Bazley's bounds for two particles on a 4-sphere, with van der Waals repulsion

Two spin-½ fermions on the surface of a 4-sphere in ℝ⁵ have H = −½(∇₁² + ∇₂²) + V, with V = 80/r⁶ along the chord r, for unit radius. E is the second level of symmetry ¹D°, whose states are functions of r times (x₁y₂ − x₂y₁)(z₁ − z₂) + (x₁z₂ − x₂z₁)(y₁ − y₂).

Bounds are rounded outwards (lower ones down, upper ones up). Gaps come from the printed numbers.

Write the state as f(r) times the free state with orbital momenta 1 and 2. On f, H = 7 + K + V, and means ⟨…⟩ have the weight r⁷(4 − r²)² on [0, 2]. Here Krᵏ = ¼k(k + 12) rᵏ − k(k + 6) rᵏ⁻², so Kr² = −16 + 7r². ⟨Krᵏ⟩ = 0 gives ⟨r⁻⁶⟩ = 5/16, ⟨r⁻⁴⟩ = 5/16, ⟨r⁻²⟩ = 1/2, ⟨r²⟩ = 16/7, ⟨r⁴⟩ = 40/7, ⟨r⁶⟩ = 320/21, ⟨r⁸⟩ = 128/3 and ⟨r¹⁰⟩ = 4096/33.

K has eigenfunctions f₀ = 1 and f₁ = 1 − (7/16)r², at 0 and 7, and ⟨f₁²⟩ = ⟨1 − (7/8)r² + (49/256)r⁴⟩ = 1 − 2 + 35/32 = 3/32. If P projects on the first n, Schwarz's inequality gives Bazley's V ≥ P(PV⁻¹P)⁻¹P. K plus this smaller operator is an n × n matrix with all other levels untouched, so its levels are lower bounds. V⁻¹ = r⁶/80 needs
⟨f₀|r⁶|f₀⟩ = ⟨r⁶⟩ = 320/21
⟨f₀|r⁶|f₁⟩ = ⟨r⁶ − (7/16)r⁸⟩ = 320/21 − 56/3 = −24/7
⟨f₁|r⁶|f₁⟩ = ⟨r⁶ − (7/8)r⁸ + (49/256)r¹⁰⟩ = 320/21 − 112/3 + 784/33 = 128/77.
Normalized, V⁻¹ ≈ [[0.1905, −0.1400], [−0.1400, 0.2216]], which is inverted before rounding.
For n = 2, inverting and adding K gives [[9.796, 6.186], [6.186, 15.418]], with second eigenvalue 12.607 + √(2.811² + 6.186²) ≈ 19.402. Merging all its eigenvalues, 5.812 and 19.402, with the untouched 16, 27, … leaves E − 7 ≥ 16.000.

From above, ⟨1/r⁶ − (7/16)/r⁴⟩ = 5/16 − 35/256 = 45/256 and ⟨1/r⁶ − (7/8)/r⁴ + (49/256)/r²⟩ = 5/16 − 35/128 + 49/512 = 69/512 give the Ritz matrix [[25.000, 45.928], [45.928, 122.000]], with second eigenvalue 73.5 + √(48.5² + 45.928²) ≈ 140.295. Here are the bounds on E − 7, with gaps relative to V's shift of this level, about 11.1.
n | lower | upper | gap
2 | 16.000 | 140.296 | 1120%
3 | 17.314 | 24.832 | 68%
4 | 18.044 | 18.232 | 1.7%
8 | 18.1460 | 18.1480 | 0.018%
16 | 18.14656416 | 18.14656509 | 8.4×10⁻⁶%
32 | 18.14656459932 | 18.14656459935 | 2.7×10⁻¹⁰%
Altogether 25.14656459932 ≤ E ≤ 25.14656459935.